An electron in an island with two mirror planes and 8 facets

In nm, the crystal is cut out by z ≥ 0, z ≤ 2, x + z ≤ 3 and x + y + z ≤ 5, with their images under sign changes of x and y. Bound the lowest eigenvalue λ of the continuum −∇² with hard walls, and the confinement energy 38.1λ/m meV for an effective mass of m = 0.1 electron masses.

Bounds are rounded outwards (lower ones down, upper ones up). Gaps, percentages and energies in meV come from the printed bounds.

facet | copies | corners | area | distance from (0, 0, 1) | copies×area/distance
z = 0 | 1 | (−3, −2, 0), (0, −5, 0), (3, −2, 0), (3, 2, 0), (0, 5, 0), (−3, 2, 0) | 42 | 1 | 42
z = 2 | 1 | (−1, −2, 2), (0, −3, 2), (1, −2, 2), (1, 2, 2), (0, 3, 2), (−1, 2, 2) | 10 | 1 | 10
x + z = 3 | 2 | (3, −2, 0), (3, 2, 0), (1, 2, 2), (1, −2, 2) | 8√2 | √2 | 16
x + y + z = 5 | 4 | (3, 2, 0), (0, 5, 0), (0, 3, 2), (1, 2, 2) | 4√3 | 4√3/3 | 12

The volume is 14 + 10/3 + 32/3 + 64/3 = 148/3, and a ball of that volume has a lower level (Faber–Krahn), so λ ≥ 1.906. A trial state that is constant on scaled copies of the surface gives λ ≤ π²Σ(area/distance)/(3×volume) ≈ π²×80.000/(3×49.333), at most 5.335.

The section at height z has the area S = 42 − 20z + 2z² for 0 ≤ z ≤ 2. By Faber–Krahn in the plane it costs at least V = (2.4048255…)²π/S, so the lowest level of −f″ + Vf is a lower bound. With each slab's least V, integrate −f″ + Vf = 3.22f downwards from f(2) = 0:

down to z | largest S | V ≥ | −f′/f
1.9 | 11.22 | 1.61 | 9.95
1.8 | 12.48 | 1.45 | 4.88
1.7 | 13.78 | 1.31 | 3.15
1.6 | 15.12 | 1.20 | 2.23
1.5 | 16.50 | 1.10 | 1.65
1.4 | 17.92 | 1.01 | 1.22
1.3 | 19.38 | 0.937 | 0.884
1.2 | 20.88 | 0.870 | 0.595
1.1 | 22.42 | 0.810 | 0.332
1 | 24.00 | 0.757 | 0.081
0.9 | 25.62 | 0.709 | −0.171
0.8 | 27.28 | 0.665 | −0.436
0.7 | 28.98 | 0.626 | −0.730
0.6 | 30.72 | 0.591 | −1.07
0.5 | 32.50 | 0.559 | −1.51
0.4 | 34.32 | 0.529 | −2.10
0.3 | 36.18 | 0.502 | −3.01
0.2 | 38.08 | 0.477 | −4.71
0.1 | 40.02 | 0.453 | −9.53
0 | 42.00 | 0.432 | −256

With no node, λ ≥ 3.22. Among states even under x → −x and y → −y, Liu's Crouzeix–Raviart bound (10093 faces) puts the first two levels above 3.14 and 4.62. Given the second, Lehmann–Goerisch turns each Ritz upper bound into a lower one, here with polynomials on 81 tetrahedra:

degree | functions | lower | upper | gap/upper | time
2 | 101 | 3.25 | 3.70 | 12% | 30 ms
3 | 348 | 3.573 | 3.594 | 0.58% | 50 ms
4 | 834 | 3.5867 | 3.5901 | 0.095% | 0.1 s
6 | 2847 | 3.58908 | 3.58950 | 0.012% | 0.6 s

With 3.58908 ≤ λ ≤ 3.58950, the energy is 1367.43 to 1367.60 meV, of which Faber–Krahn proves 53% and the slices 90%. The lowest level that is odd under x → −x lies in [5.919, 5.953], by the same method, so it is 887 to 901 meV higher. The lowest level that is odd under y → −y lies in [4.3965, 4.4021], by the same method, so it is 307.4 to 309.8 meV higher.